Proving the ground-state spin of a ligand-bridged pair of ions of spin 1 and 3/2, with an extra electron as the crystal field varies

The cluster has six orbitals and eight electrons, with model parameters in eV:
- ion A: orbitals d₁ and d₂ at ε = −11; U = 8, J = 1
- ligand L: orbital p at ε = −4; U = 4
- ion B: orbitals d₁, d₂ and d₃ at ε = −17; U = 8, J = 1
Each atom has Σ εᵢnᵢ + U Σ nᵢ↑nᵢ↓, plus Kanamori's (U − 5J/2)nᵢnⱼ − 2J Sᵢ·Sⱼ + J(c†ᵢ↑c†ᵢ↓cⱼ↓cⱼ↑ + h.c.) for each pair of its orbitals. The hopping −t Σσ (c†ᵢσ cⱼσ + h.c.) has t = 1.5 for A(d₁)–L(p) and B(d₁)–L(p).

Let H(λ) be this Hamiltonian with λ eV added to the levels of A(d₁) and B(d₁). E(S) is the finite model's lowest energy with eight electrons and total spin S. Which spin is lowest at each point of 0 ≤ λ ≤ 4?

Lower bounds are rounded down, intervals where the spin is proved are rounded inwards, and those that contain a crossing outwards. Percentages come from the printed intervals.

Values on a grid prove nothing in between, but each E is a minimum of functions linear in λ, and so is concave. It therefore lies above the chord through any two lower bounds, between their points, and below the straight line ⟨H(λ)⟩ of any one trial state, whose slope is that state's occupation of the raised orbitals. The lower bounds below come from verified Cholesky factorizations (the numbers of multiplets are 105 for S = 0, 105 for S = 1 and 15 for S = 2; 0.1 s in all), and the lines from the lowest state at each point, rounded upwards.

λ | E(0) ≥ | line above E(0) | E(1) ≥ | line above E(1) | E(2) ≥ | line above E(2)
0 | −55.0351 | −55.035 + 2.2296λ | −55.0679 | −55.0678 + 2.2485λ | −55.0981 | −55.098 + 3.2114λ
0.1 | −54.8126 | −55.0346 + 2.2211λ | −54.8436 | −55.0673 + 2.2386λ | −54.7773 | −55.0977 + 3.2051λ
1 | −52.8433 | −55.0025 + 2.1593λ | −52.8625 | −55.0312 + 2.1688λ | −52.7095 | −54.8208 + 2.1114λ
1.6 | −51.5570 | −54.9648 + 2.13λ | −51.5714 | −54.9897 + 2.1366λ | −51.4483 | −54.7978 + 2.0935λ
2 | −50.7082 | −54.9368 + 2.1144λ | −50.9373 | −53.699 + 1.381λ | −50.6129 | −54.7803 + 2.0838λ
2.5 | −50.1268 | −51.1095 + 0.3932λ | −50.2589 | −53.5925 + 1.3335λ | −49.5737 | −54.7574 + 2.0736λ
2.64 | −50.0731 | −51.0628 + 0.375λ | −50.0731 | −53.5608 + 1.3212λ | −49.2836 | −54.7508 + 2.071λ
4 | −49.6581 | −50.6495 + 0.2479λ | −48.3478 | −53.2367 + 1.2223λ | −46.4811 | −54.6882 + 2.0519λ

The lines above E(1) from λ = 0.1 and 1 meet at λ ≈ 0.5172, at a height of −53.9095. The nearest rival chord, under E(0), is at −53.8997 there and clears both ends too, so S = 1 on that whole interval. Between λ = 0 and 0.1, the chord under E(1) minus the line −55.098 + 3.2114λ above E(2) goes from 0.0301 to −0.06674, which gives S = 2 from 0 up to 0.0310. Between λ = 2.5 and 2.64, the chord under E(0) minus the line −53.5925 + 1.3335λ above E(1) goes from 0.13195 to −0.00104, which gives S = 1 from 2.5 up to 2.638. Between λ = 4 and 2.64, the chord under E(1) minus the line −50.6495 + 0.2479λ above E(0) goes from 1.3101 to −0.078056, which gives S = 0 from 4 down to 2.717. The points were chosen one at a time, each near the middle of a long stretch that was still open. Using every interval's chords and the lines from its two ends, they decide this much:

point added | proved | share of the range left open
0 and 4 | S = 2 on (0, 0.01); S = 0 on (3.09, 4) | 77%
2 | S = 2 on (0, 0.02); S = 1 on (1.71, 2.26); S = 0 on (2.75, 4) | 55%
1 | S = 2 on (0, 0.02); S = 1 on (0.22, 1.56) and (1.7, 2.26); S = 0 on (2.75, 4) | 21%
2.5 | S = 2 on (0, 0.02); S = 1 on (0.22, 1.56) and (1.7, 2.62); S = 0 on (2.66, 4) | 9.5%
0.1 | S = 2 on (0, 0.031); S = 1 on (0.032, 1.566) and (1.697, 2.629); S = 0 on (2.651, 4) | 3.9%
1.6 | S = 2 on (0, 0.031); S = 1 on (0.032, 2.629); S = 0 on (2.651, 4) | 0.58%
2.64 | S = 2 on (0, 0.031); S = 1 on (0.0316, 2.6397); S = 0 on (2.6404, 4) | 0.033%

The quintet and the triplet cross somewhere in 0.0310 ≤ λ ≤ 0.0316. At λ = 0 their lines' slopes are 3.2114 and 2.2485, so raising λ favours the triplet. The triplet and the singlet cross somewhere in 2.6397 ≤ λ ≤ 2.6404. At λ = 2.64 their lines' slopes are 1.3212 and 0.375, so raising λ favours the singlet.